Free energy of a mixed-spin Heisenberg cluster of seven sites

Quantum spins a, b, c, e, f, g of size 1/2 and d of size 2 have H = ΣJ S·S′ = a·b + a·e + b·c + b·f + c·d + d·e + d·f + d·g + e·f. With ħ and Boltzmann's constant 1, bound F = −T ln Z at T = 1.

Bounds are rounded outwards (lower ones down, upper ones up), and the gaps between them come from the printed numbers.

There are 2⁶ × 5 = 320 states. With X = S(S + 1) = 3/4 and 6, the means mₙ of Hⁿ over them are m₁ = 0, m₂ = ΣJ²XX′/3 = (5×(3/4)² + 4×(3/4)×6)/3 = 111/16 and, with one triangle, def, m₃ = (2/3)ΣΠ(JX) − ΣJ³XX′/6 = (2/3)(27/8) − (333/16)/6 = −39/32. Exact integer traces give the next ones as 30525/256, −19911/256, 11655243/4096, −32334981/8192.

Adding angular momenta, b·(a + c + f) ≥ −5/4, e·(a + d + f) ≥ −2 and d·(c + f + g) ≥ −9/2, so H ≥ −31/4. Parallel spins give the ceiling 21/4.

Z/320 is the mean over the spectrum of φ(x) = exp(−x), whose derivatives alternate in sign. A Gauss, Radau or Lobatto rule replaces the spectrum by a few weighted nodes with the same first K moments. It fixes none, one or both of those two ends as nodes, and the others are the roots of an orthogonal polynomial. By Hermite's remainder it overestimates Z if it has a node at −31/4, and otherwise underestimates it.
K = 2: Radau gives (111/1072) φ(−31/4) + (961/1072) φ(111/124) ≈ 240.4 + 0.4, so F ≥ −11.253.
   Radau gives (147/184) φ(−37/28) + (37/184) φ(21/4) ≈ 2.995 + 0.001, so F ≤ −6.865.
K = 3: Lobatto gives 0.046850 φ(−31/4) + 0.81025 φ(−43/90) + 0.14290 φ(21/4) ≈ 108.8 + 1.3 + 0.0007, so F ≥ −10.470.
   Gauss, from the roots of 592x² + 104x − 4107, gives 0.48333 φ(−2.7232) + 0.5167 φ(2.548) ≈ 7.361 + 0.040, so F ≤ −7.769.
K = 4: Radau, from the roots of 122576x² − 166008x − 682491, gives 0.02107 φ(−31/4) + 0.5912 φ(−1.778) + 0.3877 φ(3.132) ≈ 48.92 + 3.50 + 0.02, so F ≥ −9.728.
   Radau, from the roots of 17008x² + 45336x − 62033, gives 0.2931 φ(−3.662) + 0.6201 φ(0.9961) + 0.08679 φ(21/4) ≈ 11.41 + 0.23 + 0.0005, so F ≤ −8.222.
K = 5: Lobatto, from the roots of x² + 1.2032x − 4.3460, gives 0.01074 φ(−31/4) + 0.39844 φ(−2.7714) + 0.5199 φ(1.568) + 0.07088 φ(21/4) ≈ 24.93 + 6.37 + 0.11 + 0.0004, so F ≥ −9.216.
   Gauss, from the roots of x³ + 0.68234x² − 17.068x − 3.5150, gives 0.1767 φ(−4.389) + 0.5939 φ(−0.2048) + 0.2294 φ(3.911) ≈ 14.23 + 0.73 + 0.005, so F ≤ −8.474.
K = 6: Radau, from the roots of x³ − 1.1980x² − 14.521x + 6.9544, gives 0.0061618 φ(−31/4) + 0.27001 φ(−3.5074) + 0.5498 φ(0.4679) + 0.17405 φ(4.237) ≈ 14.305 + 9.008 + 0.344 + 0.003, so F ≥ −8.933.
   Radau, from the roots of x³ + 3.970860x² − 8.301864x − 15.50916, gives 0.1024331 φ(−5.010024) + 0.4798 φ(−1.315) + 0.3623 φ(2.354) + 0.05547 φ(21/4) ≈ 15.356 + 1.787 + 0.034 + 0.0003, so F ≤ −8.611.

Twenty traces took 0.02 s. Gaps are relative to −T ln 320 − F, which is 2.93 at the last row's midpoint, and some odd K are skipped.
K | F ≥ | F ≤ | gap
6 | −8.933 | −8.611 | 11%
7 | −8.779 | −8.664 | 3.9%
8 | −8.729 | −8.689 | 1.4%
9 | −8.707 | −8.696 | 0.38%
10 | −8.7016 | −8.6987 | 0.099%
12 | −8.69948 | −8.69932 | 0.0055%
14 | −8.6993658 | −8.6993606 | 0.00018%
15 | −8.69936247 | −8.69936162 | 2.9×10⁻⁵%
For the lower bound at K = 6, the bond-by-bond floor −39/4 gives −9.294, and the floor −6.66 from a certified diagonalization gives −8.800.

The susceptibility has χT = tr M²e^(−H/T)/Z, with M = ΣSᶻ. The same rules bound that trace, on the spectrum weighted by M², and it is divided by the opposite bound on Z. The mean of M² over all states is ΣX/3 = 7/2, that of M²H is (2/9)ΣJXX′ = 37/8, and higher powers of H give 891/32, 10129/128, 253023/512, 3549757/2048. With K = 12:
T | F ≥ | F ≤ | χT ≥ | χT ≤
4 | −23.938 | −23.937 | 2.479 | 2.480
2 | −13.204 | −13.203 | 1.762 | 1.763
1 | −8.700 | −8.699 | 0.996 | 0.997
1/2 | −7.23 | −7.20 | 0.48 | 0.56
1/4 | −7.13 | −6.73 | 0.05 | 3.22